Raising a 2-RDM bound without knowing the answer: 8 electrons in 8 orbitals of the anion [CH-]=C1N=N1 with its N3–N4 bond stretched to 1.50 Å

The anion C₂HN₂⁻ (SMILES [CH-]=C1N=N1, with its heavy atoms numbered from the left), with its N3–N4 bond stretched from 1.28 to 1.50 Å. Bond lengths in Å: C1–C2 1.28; C2–N3 1.41. We keep 8 electrons in 8 localized RHF/cc-pVDZ orbitals, and freeze the other 20. Filled in the mean field: 1 = σ(N3–N4), 2 = σ(C2–N3), 3 = π(N3–N4), 4 = π(C1–C2). Empty: 5 = π*(N3–N4), 6 = π*(C1–C2), 7 = σ*(N3–N4), 8 = σ*(C2–N3).

H = Σ h_pq E_pq + ½ Σ (pq|rs)(E_pq E_rs − δ_qr E_ps), where E_pq = a_p†a_q + b_p†b_q, and a and b annihilate up and down electrons. Our bounds are for this finite model, defined by these rounded integrals, with h_pq = h_qp, (pq|rs) = (qp|rs) = (rs|pq) and all others zero. Repulsion integrals under 15 were replaced by their mean field. All energies are in millihartree.
h11 = −3937, h22 = −3864, h33 = −3093, h44 = −2416, h55 = −2996, h66 = −2131, h77 = −3014, h88 = −2809, h12 = −378, h17 = −212, h18 = 109, h27 = −117, h28 = 124, h34 = −324, h35 = −228, h36 = −177, h46 = 474, h56 = −80, h78 = 28
(11|11) = 711, (11|22) = 507, (11|33) = 510, (11|44) = 279, (11|55) = 531, (11|66) = 309, (11|77) = 654, (11|88) = 465, (22|22) = 751, (22|33) = 443, (22|44) = 346, (22|55) = 465, (22|66) = 367, (22|77) = 499, (22|88) = 637, (33|33) = 462, (33|44) = 277, (33|55) = 491, (33|66) = 301, (33|77) = 501, (33|88) = 406, (44|44) = 464, (44|55) = 260, (44|66) = 460, (44|77) = 263, (44|88) = 406, (55|55) = 549, (55|66) = 289, (55|77) = 549, (55|88) = 418, (66|66) = 487, (66|77) = 293, (66|88) = 429, (77|77) = 662, (77|88) = 450, (88|88) = 637
(12|12) = 34, (13|13) = 42, (15|15) = 19, (17|17) = 183, (18|18) = 21, (23|23) = 23, (25|25) = 24, (27|27) = 27, (28|28) = 149, (34|34) = 15, (35|35) = 172, (36|36) = 33, (37|37) = 22, (46|46) = 123, (48|48) = 16, (56|56) = 23, (57|57) = 30, (68|68) = 23, (78|78) = 18
(11|12) = 22, (11|18) = −48, (11|27) = 33, (11|28) = −56, (11|34) = 41, (11|36) = 66, (11|46) = −72, (11|78) = −15, (22|12) = 55, (22|17) = 118, (22|27) = 15, (22|28) = −67, (22|34) = 38, (22|35) = 125, (22|36) = 27, (22|46) = −98, (22|56) = 35, (22|78) = −22, (33|18) = −22, (33|27) = 18, (33|28) = −46, (33|34) = 33, (33|36) = 53, (33|46) = −56, (44|12) = 29, (44|28) = 73, (44|36) = −48, (44|46) = −25, (55|18) = −25, (55|27) = 15, (55|28) = −70, (55|34) = 35, (55|36) = 73, (55|46) = −58, (66|12) = 30, (66|28) = 68, (66|36) = −47, (77|18) = −44, (77|27) = 22, (77|28) = −82, (77|34) = 36, (77|36) = 74, (77|46) = −61, (88|12) = 56, (88|17) = 79, (88|27) = 18, (88|28) = 17, (88|34) = 30, (88|35) = 81, (88|46) = −107, (88|56) = 22, (88|78) = −20
(12|27) = 23, (12|28) = 18, (12|46) = −17, (12|78) = −16, (13|57) = 31, (15|37) = 20, (17|27) = −19, (17|28) = −67, (17|35) = 141, (17|56) = 51, (17|78) = −29, (18|28) = 26, (23|25) = 22, (27|35) = −19, (28|35) = −67, (28|36) = −37, (28|46) = −31, (28|56) = −28, (34|46) = −35, (35|56) = 60, (35|78) = −18, (36|46) = −15, (48|68) = −16

We want a good lower bound on the energy E of the lowest singlet, and will compare with a trial state only at the end. The variational 2-RDM (two-electron reduced density matrix) lower bound, or bootstrap, is a semidefinite program. Its unknowns are the one- and two-body moments (expectation values), and it minimizes ⟨H⟩ under conditions that the true state meets. The moments that it finds, the minimizer, need not be those of any state. They can be taken real, and averaged over spin rotations and the changes of orbitals' signs that leave H unchanged. We start with the sum rules ⟨N⟩ = 8, ⟨E_pq N⟩ = 8⟨E_pq⟩ and ⟨S²⟩ = 0, and with ⟨O†O⟩ ≥ 0 for every O that removes two electrons (the P condition), adds two (Q) or moves one (G). At each step we try further conditions, going on to larger ones, up to a limit, if none gains much. We shortlist them by their results, and from that list keep the cheapest that gains at least three quarters as much as the best.

For orbital 1, say, α1 = a1†a1, β1 = b1†b1, α1′ = 1 − α1, n1 = E11, m1 = 2 − n1, S1 is its spin, and z1, s1 and d1 project on zero, single and double occupation. Numbers are computed in floating point unless they are called proved. Proved bounds are rounded outwards. Unproved energies and gains can be off by 1 in their last digit, as we round them so that they add up. Working uses the printed numbers, an expectation value given without working uses the unrounded moments, and a 0 may be a small number rounded.

Step 1. P, Q and G give −15180.945. We show a few of the moments, rounded, in units of 10⁻⁴.
moment | meaning | minimizer
n5 | electrons in π*(N3–N4) | 2205
m3 | holes in π(N3–N4) | 1955
m4 | holes in π(C1–C2) | 808
m3n5 | holes in π(N3–N4) times electrons in π*(N3–N4) | 3633
m4n6 | holes in π(C1–C2) times electrons in π*(C1–C2) | 1134
m4n5 | holes in π(C1–C2) times electrons in π*(N3–N4) | 851
S4·S5 | spin correlation of π(C1–C2) and π*(N3–N4) | −175
S5·S7 | spin correlation of π*(N3–N4) and σ*(N3–N4) | −156
S1·S7 | spin correlation of σ(N3–N4) and σ*(N3–N4) | −123
E53² | a pair from π(N3–N4) to π*(N3–N4) | −5238
E64² | a pair from π(C1–C2) to π*(C1–C2) | −3028
E71E53 | electrons from σ(N3–N4) to σ*(N3–N4) and from π(N3–N4) to π*(N3–N4) | −2470

Erdahl's T1 condition is ⟨O†O + OO†⟩ ≥ 0 for any sum O of products of three annihilators. The three-body terms cancel. T2 is like T1, but for products of a creator followed by two annihilators. The negative eigenvalues of the whole T1 matrix, over spin orbitals, add up to −5738 in those units, with most weight on products of the orbitals 346 (7%), 157 (6%), 357 (5%) and 246 (3%). Those of T2 add up to −26840, led by 5†36 (3%), 5†46 (2%), 3†35 (2%) and 5†35 (2%).

To find the numbered tests, we scan thousands of simple inequalities at the minimizer, and pick a few that it breaks, favouring short ones with a large estimated gain.

(1) An odd number of electrons in π(N3–N4), π(C1–C2) and π*(C1–C2) leaves a net spin. With Y = m3 + m4 − n6 − 1 and T = S3 + S4 + S6, Y + 2Tz is odd, so its square is at least 1, and averaging over rotations gives 3Y² + 4T² ≥ 3.
⟨Y²⟩ = ⟨1 − m3 − m4 + 3 n6 + 2 z3 + 2 z4 + 2 d6 + 2 m3m4 − 2 m3n6 − 2 m4n6⟩ = 10000 − 1955 − 808 + 3(594) + 2(825) + 2(262) + 2(283) + 2(614) − 2(768) − 2(1134) = 9183
⟨T²⟩ = ⟨¾ s3 + ¾ s4 + ¾ s6 + 2 S3·S4 + 2 S3·S6 + 2 S4·S6⟩ = ¾(306) + ¾(285) + ¾(28) + 2(−57) + 2(−28) + 2(−9) ≈ 276
⟨3Y² + 4T² − 3⟩ = 3(9183) + 4(276) − 30000 = −1347, which is impossible.

(2) The spin of σ*(N3–N4) can't pair fully with σ(N3–N4) and π*(N3–N4) at once. They have spin j ≤ 1, and its product with a spin ½ is at least −(j + 1)/2. So S7·(S1 + S5) ≥ −s7.
⟨s7 + S1·S7 + S5·S7⟩ = 206 + (−123) + (−156) = −73, which is impossible.

Braces limit O to some orbitals. Three sets in braces give the orbitals for each of O's three factors. Doublet or quartet limits O to that spin. We can ask that a few orbitals have a positive reduced density matrix, with only the electron numbers and spins that the other orbitals can complete. Its higher moments are new unknowns, shared with any other condition on those orbitals.
A condition's cost is its number of Lagrange multipliers: one for an equation or inequality, and r(r + 1)/2 for each spin block with r rows, which makes 6304 for P, Q and G. Its least eigenvalue is that of its matrix at the current minimizer, in the moments' units, with a row for each distinct product of operators. Its gain is the rise in the bound when we add it and solve again. A density matrix has a row for each allowed state. Higher moments are chosen to make the least eigenvalue as large as possible, even where kept conditions share them.
To search for good orbitals for a type of condition, we estimate the gains of many choices, solve with up to three of the most promising, and list the best. Other candidates may just take the orbitals of a numbered test. In all we solve with 11 conditions, and list 8.
condition | cost | least eigenvalue | gain
T1 on {3}{4}{6} | 4 | −56 | 0.482
T2 on {3,6} | 39 | −11 | 0.026
(1) for every choice of orbitals | 56 | – | 0.753
density matrix of {1,5,7} | 105 | −4.1 | 0.499
density matrix of {3,4,6} | 105 | −9.0 | 3.025
(2) for every choice of orbitals | 168 | – | 0.292
quartet T1 on {1,2,5,6,7,8} | 210 | −41 | 1.123
T2 on {5,6}†{4,6}{3,5,6} | 308 | −87 | 0.967
We keep the density matrix of {3,4,6}, and the bound rises to −15177.920.

Step 2. From here on we mostly pick moments that have changed a lot, or that a test below depends on.
moment | meaning | last minimizer | minimizer
m1 | holes in σ(N3–N4) | 503 | 496
n8 | electrons in σ*(C2–N3) | 273 | 259
n5n6 | electrons in π*(N3–N4) times electrons in π*(C1–C2) | 784 | 266
S4·S5 | spin correlation of π(C1–C2) and π*(N3–N4) | −175 | −60
E53² | a pair from π(N3–N4) to π*(N3–N4) | −5238 | −5343

The negative eigenvalues of T1 add up to −3959, led by 157 (6%), 357 (6%), 238 (4%) and 348 (4%). Those of T2 add up to −18959, led by 7†57 (2%), 3†17 (2%), 5†38 (1%) and 7†37 (1%).

(3) W = 2 S2·S8 + S5·S8 vanishes unless σ*(C2–N3) has an unpaired electron. If only orbital 2 has one too, W ≥ −3/2, and if only 5 has, W ≥ −¾. If both have, W is ¾ in the quartet and −¾ ± ½√3 in the doublets. So, rounding down, W ≥ −(13/8) s8.
⟨(13/8) s8 + 2 S2·S8 + S5·S8⟩ = (13/8)(103) + 2(−81) + (−50) ≈ −45, which is impossible.

(4) The spin of π*(N3–N4) can couple to σ(N3–N4) only while that holds one electron, and S1·S5 is −¾ in a singlet and ¼ in a triplet. So S1·S5 ≤ ¼ s1.
⟨¼ s1 − S1·S5⟩ = ¼(230) − 80 = −22.5, which is impossible.

T2′ extends T2 by letting each of its two squares add its own single annihilators, on any of the same orbitals, to O.
We solve with 28 conditions, and list 12. From a long list like this one we also drop some at random, but never the best of all.
condition | cost | least eigenvalue | gain
(4) alone | 1 | – | 0.052
(4) for every choice of orbitals | 56 | – | 0.093
density matrix of {2,5,8} | 105 | −2.4 | 0.199
quartet T1 on {1,2,5,6,7,8} | 210 | −18 | 0.499
T2 on {1,2,8} | 423 | −13 | 0.218
T2′ on {1,2,7} | 606 | −9.1 | 0.319
T1 on {1,2,5,7,8} | 875 | −57 | 1.404
density matrix of {1,2,7,8} | 945 | −0.98 | 1.989
T1 on {1,2,5,7}{1,2,5,7}{1,6,7,8} | 1411 | −59 | 1.472
T2′ on {3,5,6,7}†{7,8}{1,2,5} | 2253 | −41 | 0.968
T1 on {1,2,4,5,7,8} | 2695 | −67 | 1.586
quartet T2 on {1,3,4,5,6,7,8}†{1,3,5,7,8}{2,3,5,7,8} | 5565 | −60 | 3.058
We keep quartet T2 on {1,3,4,5,6,7,8}†{1,3,5,7,8}{2,3,5,7,8}, and the bound rises to −15174.862.

Step 3.
moment | meaning | last minimizer | minimizer
n8 | electrons in σ*(C2–N3) | 259 | 250
S1·S2 | spin correlation of σ(N3–N4) and σ(C2–N3) | −22 | −33
S1·S4 | spin correlation of σ(N3–N4) and π(C1–C2) | −32 | 12
S4·S7 | spin correlation of π(C1–C2) and σ*(N3–N4) | 55 | 5
E31E75 | electrons from σ(N3–N4) to π(N3–N4) and from π*(N3–N4) to σ*(N3–N4) | −1039 | −965

The negative eigenvalues of T1 add up to −1857, led by 468 (7%), 357 (6%), 268 (6%) and 345 (4%). Those of T2 add up to −8670, led by 5†35 (2%), 3†35 (2%), 6†35 (2%) and 2†46 (2%).

(5) This tests the amplitude for moving an electron from σ(C2–N3) to σ*(N3–N4) with the T1 operators u = a1a2a8 and v = a1a7a8, writing (u,v) for ⟨u†v + vu†⟩.
(u,u) = ⟨α1α2α8 + α1′α2′α8′⟩ = ⟨½ n8 + ¼ m1m2 − ¼ m1n8 − ¼ m2n8 + ⅓ S1·S2 + ⅓ S1·S8 + ⅓ S2·S8⟩ = ½(250) + ¼(134) − ¼(123) − ¼(382) + ⅓(−33) + ⅓(1) + ⅓(−78) ≈ −4.4, which is already impossible
(v,v) = ⟨α1α7α8 + α1′α7′α8′⟩ = ⟨½ m1 − ¼ m1n7 − ¼ m1n8 + ¼ n7n8 + ⅓ S1·S7 + ⅓ S1·S8 + ⅓ S7·S8⟩ = ½(474) − ¼(724) − ¼(123) + ¼(151) + ⅓(−120) + ⅓(1) + ⅓(−3) ≈ 22.3
(u,v) = ⟨−a7†a2α1′ + a7†a2α8⟩ = ⟨−⅙ E72m1 + ⅙ E72n8 − ⅙ E71E12 − ⅙ E82E78⟩ = −⅙(6) + ⅙(−18) − ⅙(32) − ⅙(2) ≈ −9.7
For O = 3u + v, (O,O) = 9(−4.4) + 22.3 + 6(−9.7) = −75.5, which is impossible.

We solve with 7 conditions, and list 5.
condition | cost | least eigenvalue | gain
T1 on {1}{8}{2,7} | 13 | −7.5 | 0.067
density matrix of {1,2,7,8} | 945 | −0.43 | 1.075
quartet T1 | 1596 | −25 | 0.618
T2 on {1,2,7,8}†{3,5,6}{3,4,5,6} | 2130 | −47 | 0.744
T1 on {1,7,8}{1,2,3,5,8}{1,2,3,4,5,6,7} | 7501 | −33 | 2.094
We keep T1 on {1,7,8}{1,2,3,5,8}{1,2,3,4,5,6,7}, and the bound rises to −15172.768.

Step 4.
moment | meaning | last minimizer | minimizer
m4 | holes in π(C1–C2) | 658 | 597
n5 | electrons in π*(N3–N4) | 2012 | 1901
S4·S5 | spin correlation of π(C1–C2) and π*(N3–N4) | −54 | −30
E51E73 | electrons from σ(N3–N4) to π*(N3–N4) and from π(N3–N4) to σ*(N3–N4) | 61 | 150
E82E53 | electrons from σ(C2–N3) to σ*(C2–N3) and from π(N3–N4) to π*(N3–N4) | 1134 | 1177

The negative eigenvalues of T1 add up to −867, led by 468 (12%), 456 (6%), 346 (4%) and 448 (4%). Those of T2 add up to −4641, led by 5†35 (3%), 2†46 (3%), 3†35 (3%) and 5†46 (2%).

Three-positivity is ⟨O†O⟩ ≥ 0 for every O with terms of degree one and three, with the three-body moments as new unknowns.
We solve with 7 conditions, and list 6.
condition | cost | least eigenvalue | gain
quartet T1 | 1596 | −19 | 0.182
three-positivity on {1,2,7,8} | 5732 | −7.2 | 0.430
T2 on {3,4,5,6,8} | 9150 | −43 | 0.195
T2′ on {2,3,4,6,8} | 10455 | −43 | 0.792
all of T1 | 15792 | −44 | 1.534
quartet T2 | 25200 | −37 | 1.156
We keep all of T1, and the bound rises to −15171.234.

Step 5.
moment | meaning | last minimizer | minimizer
m2m4 | holes in σ(C2–N3) times holes in π(C1–C2) | 210 | 121
m4n8 | holes in π(C1–C2) times electrons in σ*(C2–N3) | 190 | 103
S5·S6 | spin correlation of π*(N3–N4) and π*(C1–C2) | 14 | −5
E82 | an electron from σ(C2–N3) to σ*(C2–N3) | 365 | 380
E71E35 | electrons from σ(N3–N4) to σ*(N3–N4) and from π*(N3–N4) to π(N3–N4) | 992 | 984

The negative eigenvalues of T2 add up to −1394, led by 3†35 (4%), 5†35 (4%), 7†17 (3%) and 6†36 (3%).

We solve with 4 conditions, and list 2.
condition | cost | least eigenvalue | gain
three-positivity on {1,2,7,8} | 5732 | −6.6 | 0.353
doublet T2 on {1,2,4,7,8}†{1,2,7,8}{1,2,4,7,8} | 7260 | −2.2 | 0.011
We keep three-positivity on {1,2,7,8}, and the bound rises to −15170.881.

We stop here, as the conditions' gains have become small next to their total so far.

How much is still missing? The bound has risen by 10.064, while the sum of T2's negative eigenvalues, in units of 10⁻³, has gone from −2684 to −138. But that sum can't see what T2 itself misses, so a small one doesn't mean a small gap. To know, we need an upper bound.
A configuration lists the number of electrons in each orbital. The upper bound comes from a trial state, here the lowest singlet eigenvector, at −15164.959. Its main configurations, with their weights rounded down, are 22220000 85.5%, 22022000 6.8%, 22200200 1.9%, 12121010 1.6%, 02220020 0.75%, 22112000 0.41%. So the gap was 15.986 and is now 5.922, with 63% of it closed.

These five additions cost 34695. Leaving out each addition in turn would lose 0.598, 0.072, 0.000, 1.457 and 0.353. So T1 on {1,7,8}{1,2,3,5,8}{1,2,3,4,5,6,7} could now be dropped. For comparison, P, Q and G would leave 7.099 with all of T1 at a cost of 15792, or 1.084 with all of T2′ at a cost of 164856.

For the conditions that we kept, the Lagrange multipliers write H as a constant plus terms with nonnegative expectation values (a sum-of-squares certificate, too long to print). Rounding them and the trial state, checking in exact arithmetic and rounding the result outwards proves −15170.881 ≤ E ≤ −15164.958.
Evaluating the certificate in the trial state shows where the remaining gap is, rounded so as to add up: 0.080 in P, 0.646 in Q, 2.711 in G, 0.275 in the density matrix of {3,4,6}, 0.208 in quartet T2 on {1,3,4,5,6,7,8}†{1,3,5,7,8}{2,3,5,7,8}, 1.797 in all of T1 and 0.205 in three-positivity on {1,2,7,8}. The other condition has under 0.001.